Cutting planes from counting electrons and coupling spins: 9 electrons in 8 orbitals of F···Cl···NH₂ with Cl 2.79 Å from F and 1.83 Å from N

The reacting complex F···Cl···NH₂, with Cl 2.79 Å from F and 1.83 Å from N, in a straight line. Its heavy atoms lie in the xy plane. We keep 9 electrons in 8 localized ROHF/6-31G orbitals of the doublet, and freeze the other 26. Filled in the mean field: 1 = s(Cl), 2 = σ(Cl–N), 3 = pz(Cl), 4 = p(Cl). Half filled: 5 = p(F). Empty: 6 = σ*(Cl–N), 7 = outer pz(Cl), 8 = outer p(Cl). Outer orbitals lie beyond the valence shells.

H = Σ h_pq E_pq + ½ Σ (pq|rs)(E_pq E_rs − δ_qr E_ps), where E_pq = a_p†a_q + b_p†b_q, and a and b annihilate up and down electrons. Our bounds are for this finite model, defined by these rounded integrals, with h_pq = h_qp, (pq|rs) = (qp|rs) = (rs|pq) and all others zero. Repulsion integrals under 10 were replaced by their mean field. All energies are in millihartree.
h11 = −4475, h22 = −3753, h33 = −3842, h44 = −3845, h55 = −2300, h66 = −3125, h77 = −2499, h88 = −2490, h12 = −244, h15 = 47, h16 = −68, h24 = −3, h25 = 11, h26 = −580, h37 = 663, h45 = −1, h48 = 660, h56 = 22, h58 = −1, h68 = 4
(11|11) = 602, (11|22) = 406, (11|33) = 528, (11|44) = 529, (11|55) = 213, (11|66) = 400, (11|77) = 411, (11|88) = 410, (22|22) = 556, (22|33) = 404, (22|44) = 404, (22|55) = 155, (22|66) = 527, (22|77) = 329, (22|88) = 328, (33|33) = 531, (33|44) = 473, (33|55) = 189, (33|66) = 385, (33|77) = 413, (33|88) = 375, (44|44) = 534, (44|55) = 189, (44|66) = 385, (44|77) = 377, (44|88) = 413, (55|55) = 943, (55|66) = 162, (55|77) = 181, (55|88) = 182, (66|66) = 548, (66|77) = 318, (66|88) = 317, (77|77) = 357, (77|88) = 321, (88|88) = 357
(12|12) = 43, (13|13) = 111, (14|14) = 112, (16|16) = 53, (17|17) = 30, (18|18) = 30, (23|23) = 22, (24|24) = 21, (26|26) = 160, (34|34) = 30, (36|36) = 17, (37|37) = 73, (46|46) = 18, (48|48) = 72, (78|78) = 18
(11|12) = −16, (11|15) = −15, (11|16) = −29, (11|26) = 126, (11|37) = −126, (11|48) = −124, (22|12) = 49, (22|16) = 56, (22|25) = 16, (22|26) = −30, (22|37) = −72, (22|48) = −72, (22|56) = −11, (33|12) = 18, (33|15) = −13, (33|16) = 10, (33|26) = 101, (33|37) = −113, (33|48) = −98, (44|12) = 18, (44|15) = −13, (44|16) = 10, (44|26) = 102, (44|37) = −99, (44|48) = −113, (55|12) = −20, (55|15) = 20, (55|16) = −26, (55|25) = −27, (55|26) = 34, (55|56) = 32, (66|12) = 26, (66|16) = 41, (66|25) = 16, (66|26) = −68, (66|37) = −69, (66|48) = −69, (66|56) = −12, (77|12) = 11, (77|26) = 66, (77|37) = −63, (77|48) = −61, (88|12) = 10, (88|26) = 67, (88|37) = −61, (88|48) = −61
(12|16) = 46, (12|48) = −10, (13|17) = −42, (13|23) = 19, (13|36) = 15, (13|67) = −14, (14|18) = −42, (14|24) = 18, (14|46) = 15, (14|68) = −14, (16|26) = −14, (23|36) = 18, (24|46) = 18, (26|37) = −43, (26|48) = −42, (34|78) = 18, (37|48) = 54

How far can a lower bound on the energy E of the lowest doublet be raised by linear inequalities that can be derived by hand, with no new matrix conditions? The variational 2-RDM (two-electron reduced density matrix) lower bound, or bootstrap, is a semidefinite program. Its unknowns are the one- and two-body moments (expectation values), and it minimizes ⟨H⟩ under conditions that the true state meets. The moments that it finds, the minimizer, need not be those of any state. They can be taken real, and averaged over spin rotations and the changes of orbitals' signs that leave H unchanged. For an open shell, averaging over rotations makes the program smaller but the bound weaker. We start with the sum rules ⟨N⟩ = 9, ⟨E_pq N⟩ = 9⟨E_pq⟩ and ⟨S²⟩ = ¾, and with ⟨O†O⟩ ≥ 0 for every O that removes two electrons (the P condition), adds two (Q) or moves one (G). At each step we try several further conditions, and keep the cheapest that gains at least nine tenths as much as the best.

For orbital 1, say, n1 = E11, m1 = 2 − n1, q1 = n1 − 1, S1 is its spin, and z1, s1 and d1 project on zero, single and double occupation. A configuration lists the number of electrons in each orbital. The upper bound comes from a trial state, here the lowest doublet eigenvector, at −20162.622. Its main configurations, with their weights rounded down, are 22221000 96.5%, 20221200 2.1%, 22111011 0.30%, 11221200 0.19%, 21121110 0.16%, 22021020 0.15%. Numbers are computed in floating point unless they are called proved. Proved bounds are rounded outwards. Unproved energies and gains can be off by 1 in their last digit, as we round them so that they add up. Working uses the printed numbers, an expectation value given without working uses the unrounded moments, and a 0 may be a small number rounded.

Step 1. P, Q and G give −20164.435, which leaves a gap of 1.813. We show a few of the moments, rounded, in units of 10⁻⁴. We mostly pick ones that differ a lot from the trial state's, or that a test below depends on.
moment | meaning | trial state | minimizer
d6 | σ*(Cl–N) doubly occupied | 242 | 256
q5 | excess electrons in p(F) | 0 | 17
m2n6 | holes in σ(Cl–N) times electrons in σ*(Cl–N) | 924 | 970
q5n6 | excess electrons in p(F) times electrons in σ*(Cl–N) | 0 | −31
S2·S5 | spin correlation of σ(Cl–N) and p(F) | 0 | 65
S5·S6 | spin correlation of p(F) and σ*(Cl–N) | 0 | −101
E62² | a pair from σ(Cl–N) to σ*(Cl–N) | −2873 | −2918
Against the trial state, the minimizer changes the terms of H that move no electrons by +3.34. Among the others, it saves most on moving a pair from σ(Cl–N) to σ*(Cl–N) (−0.72), then an electron from p(F) to σ*(Cl–N) (−0.60), then two electrons from σ(Cl–N) and p(Cl) to σ*(Cl–N) and outer p(Cl) (−0.44).

To find the numbered tests, we scan thousands of simple inequalities at the minimizer, and pick a few that it breaks, favouring short ones with a large estimated gain. For contrast, we sometimes add one that it meets.

(1) An odd number of electrons in σ(Cl–N) and σ*(Cl–N) leaves a net spin. With Y = m2 − 2 q5 − n6 + 1 and T = S2 + S6, Y + 2Tz is odd, so its square is at least 1, and averaging over rotations gives 3Y² + 4T² ≥ 3.
⟨Y²⟩ = ⟨5 + 3 m2 − 4 q5 − n6 + 2 z2 − 4 s5 + 2 d6 − 4 m2q5 − 2 m2n6 + 4 q5n6⟩ = 50000 + 3(501) − 4(17) − 547 + 2(220) − 4(9982) + 2(256) − 4(−17) − 2(970) + 4(−31) = 9916
⟨T²⟩ = ⟨¾ s2 + ¾ s6 + 2 S2·S6⟩ = ¾(62) + ¾(34) + 2(−23) = 26
⟨3Y² + 4T² − 3⟩ = 3(9916) + 4(26) − 30000 = −148, which is impossible. The trial state gives 4.7.

(2) The spin of σ*(Cl–N) can't pair fully with σ(Cl–N) and p(F) at once. They have spin j ≤ 1, and its product with a spin ½ is at least −(j + 1)/2. So S6·(S2 + S5) ≥ −s6.
⟨s6 + S2·S6 + S5·S6⟩ = 34 + (−23) + (−101) = −90, which is impossible. The trial state gives 11.7.

(3) An orbital that is empty or doubly occupied acts as a spin ½ (Anderson's pseudospin), which adding a pair flips. W = ¼[(n4 − 1)(n5 − 1) + (E45² + E54²)] is a product of the pseudospins of p(Cl) and p(F). It is ¼ or −¾ if neither is singly occupied, and otherwise 0. So W ≤ ¼(1 − s5).
⟨¼(1 − s5) − W⟩ = ⟨¼ − ¼ q5 − ¼ s5 + ¼ m4q5 − ½ E54²⟩ = 2500 − ¼(17) − ¼(9982) + ¼(−14) − ½(0) = −3.25, which is impossible. The trial state gives 0.2.

A condition's cost is its number of Lagrange multipliers: one for an equation or inequality, and r(r + 1)/2 for each spin block with r rows, which makes 6304 for P, Q and G. Its gain is the rise in the bound when we add it and solve again.
condition | cost | gain
(1) alone | 1 | 0.101
(2) alone | 1 | 0.032
(3) alone | 1 | 0.027
(3) for every choice of orbitals | 56 | 0.066
(1) for every choice of orbitals | 168 | 0.101
(2) for every choice of orbitals | 168 | 0.032
We keep (1) alone, and the gap falls to 1.712.

Step 2.
moment | meaning | trial state | minimizer
d6 | σ*(Cl–N) doubly occupied | 242 | 255
n7n8 | electrons in outer pz(Cl) times electrons in outer p(Cl) | 33 | 64
S2·S5 | spin correlation of σ(Cl–N) and p(F) | 0 | 92
S5·S6 | spin correlation of p(F) and σ*(Cl–N) | 0 | −117
E62² | a pair from σ(Cl–N) to σ*(Cl–N) | −2873 | −2911

(4) Let T = S5 + S6 + S7, the spin of p(F), σ*(Cl–N) and outer pz(Cl), and X = s5 − s6 − s7. If just 5 is singly occupied, X = 1 and a spin is left over, so T² ≥ ¾. Otherwise X ≤ 0. So T² ≥ ¾X.
⟨T² − ¾X⟩ = ⟨(3/2) s6 + (3/2) s7 + 2 S5·S6 + 2 S5·S7 + 2 S6·S7⟩ = (3/2)(37) + (3/2)(48) + 2(−117) + 2(−1) + 2(−3) = −114.5, which is impossible. The trial state gives 129. Mixing in 114.5/243.5 ≈ 47% of the trial state would repair it, so alone it can close at most that much of the gap.

(5) The spin of p(F) can couple to σ(Cl–N) only while that holds one electron, and S2·S5 is −¾ in a singlet and ¼ in a triplet. So S2·S5 ≤ ¼ s2.
⟨¼ s2 − S2·S5⟩ = ¼(63) − 92 ≈ −76, which is impossible. The trial state gives 13.4. So alone it can close at most 76/89.4 ≈ 85% of the gap.

(6) An odd number of electrons in pz(Cl), outer pz(Cl) and outer p(Cl) leaves a net spin. With Y = m3 − n7 + n8 − 1 and T = S3 + S7 − S8, Y + 2Tz is odd, so 3Y² + 4T² ≥ 3.
⟨Y²⟩ = ⟨1 − m3 + 3 n7 − n8 + 2 z3 + 2 d7 + 2 d8 − 2 m3n7 + 2 m3n8 − 2 n7n8⟩ = 10000 − 96 + 3(90) − 88 + 2(22) + 2(21) + 2(20) − 2(129) + 2(44) − 2(64) = 9914
⟨T²⟩ = ⟨¾ s3 + ¾ s7 + ¾ s8 + 2 S3·S7 − 2 S3·S8 − 2 S7·S8⟩ = ¾(53) + ¾(48) + ¾(47) + 2(−38) − 2(−3) − 2(3) = 35
⟨3Y² + 4T² − 3⟩ = 3(9914) + 4(35) − 30000 = −118, which is impossible. The trial state gives 24.9. So alone it can close at most 118/142.9 ≈ 83% of the gap.

(7) Let F be the part of H on pz(Cl) and p(F), with the mean field of electrons outside (2 in orbital 1, 2 in orbital 2, 2 in orbital 4), which makes h33 = −1195, h55 = −1186 and h35 = 0.
Diagonalizing it for each number of electrons and spin that can occur there, and rounding down to eighths, shows that F is at least: (0, 0) 0, (1, ½) −1195, (2, 0) −2192, (2, 1) −2192, (3, ½) −2667, (4, 0) −2532.
With X = n3 + n5 − 3 and T = S3 + S5, it follows that F ≥ L = −2740.5 − 72 X + 280 X² + 98 T². This is a subsystem constraint.
As plain numbers, the minimizer has ⟨F⟩ = −2660.85, ⟨X⟩ = −0.008, ⟨X²⟩ = 0.0176 and ⟨T²⟩ = 0.7554, so ⟨F − L⟩ = −2660.85 + 2740.5 + 72(−0.008) − 280(0.0176) − 98(0.7554) ≈ 0.12, so it holds. The trial state gives 0.65.

condition | cost | gain
(4) alone | 1 | 0.014
(5) alone | 1 | 0.027
(6) alone | 1 | 0.036
(5) for every choice of orbitals | 56 | 0.027
(3) for every choice of orbitals | 56 | 0.031
(4) for every choice of orbitals | 168 | 0.025
(6) for every choice of orbitals | 168 | 0.058
(2) for every choice of orbitals | 168 | 0.036
We keep (6) for every choice of orbitals, and the gap falls to 1.654.

Step 3. The unit is now 10⁻⁵.
moment | meaning | trial state | minimizer
d6 | σ*(Cl–N) doubly occupied | 2425 | 2548
q5 | excess electrons in p(F) | 1 | 145
S2·S5 | spin correlation of σ(Cl–N) and p(F) | 0 | 967
S5·S6 | spin correlation of p(F) and σ*(Cl–N) | 0 | −1102
E62² | a pair from σ(Cl–N) to σ*(Cl–N) | −28733 | −29115

(8) Let T = S6 + S8, the spin of σ*(Cl–N) and outer p(Cl), and R = S − T. They must couple to spin ½, so T·S = ½(S² + T² − R²) is 0 if T² = 0, and otherwise has these ranges: T² = ¾, −¼ to ¾; T² = 2, −½ to 1. So T² + 3 T·S ≥ 0.
⟨T²⟩ = ⟨¾ s6 + ¾ s8 + 2 S6·S8⟩ = ¾(350) + ¾(474) + 2(−14) = 590
⟨T·R⟩ = ⟨S1·S6 + S2·S6 + S3·S6 + S4·S6 + S5·S6 + S6·S7 + S1·S8 + S2·S8 + S3·S8 + S4·S8 + S5·S8 + S7·S8⟩ = −31 + (−232) + 3 + 14 + (−1102) + (−1) + (−21) + 2 + (−43) + (−362) + (−31) + 20 = −1784
With T·S = T² + T·R, ⟨T² + 3 T·S⟩ = ⟨4 T² + 3 T·R⟩ = 4(590) + 3(−1784) = −2992, which is impossible. The trial state gives 645. So alone it can close at most 2992/3637 ≈ 82% of the gap.

(9) W = ¼[(n3 − 1)(n5 − 1) + (E35² + E53²)] is a product of the pseudospins of pz(Cl) and p(F). It is ¼ or −¾ if neither is singly occupied, and otherwise 0. So W ≤ ¼(1 − s5).
⟨¼(1 − s5) − W⟩ = ⟨¼ − ¼ q5 − ¼ s5 + ¼ m3q5 − ½ E53²⟩ = 25000 − ¼(145) − ¼(99852) + ¼(−57) − ½(2) = −14.5, which is impossible. The trial state gives 1.7.

A triangle inequality says that the probabilities of an occupation pattern on three spin orbitals and of its opposite have a nonnegative sum.
condition | cost | gain
(8) alone | 1 | 0.032
(9) alone | 1 | 0.005
(8) and (9) | 2 | 0.039
(8) for every choice of orbitals | 28 | 0.039
(9) for every choice of orbitals | 56 | 0.009
(3) for every choice of orbitals | 56 | 0.009
(2) for every choice of orbitals | 168 | 0.035
all triangle inequalities | 1120 | 0.241
We keep all triangle inequalities, and the gap falls to 1.413.

In one more step we solve with 6 conditions, but the one that we would keep narrows the gap by under 1%. We stop without it.

Erdahl's T1 condition is ⟨O†O + OO†⟩ ≥ 0 for any sum O of products of three annihilators. The three-body terms cancel. T2 is like T1, but for products of a creator followed by two annihilators. T2′ extends T2 by letting each of its two squares add its own single annihilators, on any of the same orbitals, to O.
These three additions cost 1289, and close 22% of the gap. Leaving out each addition in turn would lose 0.000, 0.000 and 0.241. So (6) for every choice of orbitals, for one, could now be dropped. For comparison, P, Q and G would leave 0.634 with all of T1 at a cost of 15792, or 0.043 with all of T2′ at a cost of 164856. On top of all of T2′, our inequalities would add next to nothing.

For the member of the multiplet with Sz = S, which S₊ annihilates, instead of the average over rotations, P, Q and G alone would cost 18200 and leave an energy gap of 1.211.

For the conditions that we kept, the Lagrange multipliers write H as a constant plus terms with nonnegative expectation values (a sum-of-squares certificate, too long to print). Rounding them and the trial state, checking in exact arithmetic and rounding the result outwards proves −20164.035 ≤ E ≤ −20162.622.
Evaluating the certificate in the trial state shows where the remaining gap is, rounded so as to add up: 0.103 in P, 0.308 in Q, 0.959 in G, 0.002 in (6) for every choice of orbitals and 0.041 in all triangle inequalities. The other condition has under 0.001.